The transverse-field Ising model on a 13-site fragment of the body-centred cubic lattice, at Γ = 1

With Pauli matrices on 13 sites, H = C − Γ Σ Xᵢ and C = Σ J ZᵢZⱼ over 16 bonds:
J = −1 on 1–3, 1–4, 2–5, 2–6, 3–7, 4–7, 5–8, 6–8, 7–10, 7–11, 8–9, 8–10, 9–12, 10–12, 10–13, 11–13
Bound the lowest energy E₀.

Bounds are rounded outwards (lower ones down, upper ones up), and the values g(b) are rounded down before they are summed. Errors come from the printed bounds.

C is least, −16, in 2 configurations, such as all up. So −16 − 13×1 = −29 ≤ E₀ ≤ −16. Give each site half of its bonds' energy, of size at most ½Σ|J|. Xᵢ anticommutes with that, so E₀ ≥ −10×√(1² + 1²) − 3×√(1² + 2²) ≥ −20.851.

No off-diagonal element is positive, so E₀ ≥ min Hψ/ψ over configurations, for any ψ > 0 (Barta). Take ψ = r^(C/2) with r = 0.671. If flipping site i raises C by 2bᵢ, then Hψ/ψ = Σ g(bᵢ) with g(b) = −b/2 − 0.671ᵇ, which is at least −2.203 at b = 4, −1.451 at 2, −1 at 0, −1.222 at −2, −2.933 at −4. The worst configuration at each value of C:
C | configurations | down spins of the worst | Hψ/ψ
−16 | 2 | {} | 3g(4) + 10g(2) ≥ −21.119
−12 | 48 | {1} | 3g(4) + 7g(2) + 2g(0) + g(−2) ≥ −19.988
−8 | 440 | {7} | g(4) + 8g(2) + 3g(0) + g(−4) ≥ −19.744
−4 | 1872 | {1,7} | g(4) + 7g(2) + g(0) + 3g(−2) + g(−4) ≥ −19.959
0 | 3468 | {2,5,6,9,10} | 6g(2) + 3g(0) + 2g(−2) + 2g(−4) ≥ −20.016
4 | 1872 | {5,6,9,10} | 5g(2) + g(0) + 5g(−2) + 2g(−4) ≥ −20.231
8 | 440 | {1…6,9,10,11} | 2g(2) + 4g(0) + 4g(−2) + 3g(−4) ≥ −20.589
12 | 48 | {1,3,4,5,6,9,10,11} | g(2) + 2g(0) + 7g(−2) + 3g(−4) ≥ −20.804
16 | 2 | {3,4,5,6,9,10,11} | 10g(−2) + 3g(−4) ≥ −21.019
So Barta's bound is E₀ ≥ −21.119.

The eigenvector certifies −18.94331 ≤ E₀ ≤ −18.94330. It has mean X ≈ 0.46, and weight ≈ 0.46 on the 2 minima of C. Optimized Barta and Rayleigh bounds, with sizes counted after symmetry, and errors from that upper end relative to the 2.9433 that it gains below −16:
  log ψ ∝ C (1 parameter): −21.101 (73%) and −18.191 (26%)
  a weight per bond (6 parameters): −20.676 (59%) and −18.401 (18%)
  + ZᵢZⱼ at distance 2 (15 parameters, 0.3 s): −19.462 (18%) and −18.741 (6.9%)
  + all ZᵢZⱼ (31 parameters, 0.2 s): −19.259 (11%) and −18.862 (2.8%)
  + any function of each bᵢ (35 parameters, 0.4 s): −19.138 (6.6%) and −18.899 (1.5%)
Minimizing ⟨H⟩ subject only to ⟨O†O⟩ ≥ 0 needs no enumeration. It gives −19.347 (14%; 99 moments) with O spanned by 1 and single Paulis, −19.347 (14%; 181 moments) with bond ZZ too and −18.990 (1.6%; 943 moments, 1 s) with all bond strings.

The two simple lower bounds at other fields, each retuned:
Γ | anticommutation ≥ | r | Barta ≥ | E₀ ≤
0.25 | −16.36 | 0.45 | −16.54 | −16.17
3 | −42.44 | 0.8516 | −42.50 | −40.40
10 | −131.10 | 0.9514 | −131.10 | −130.40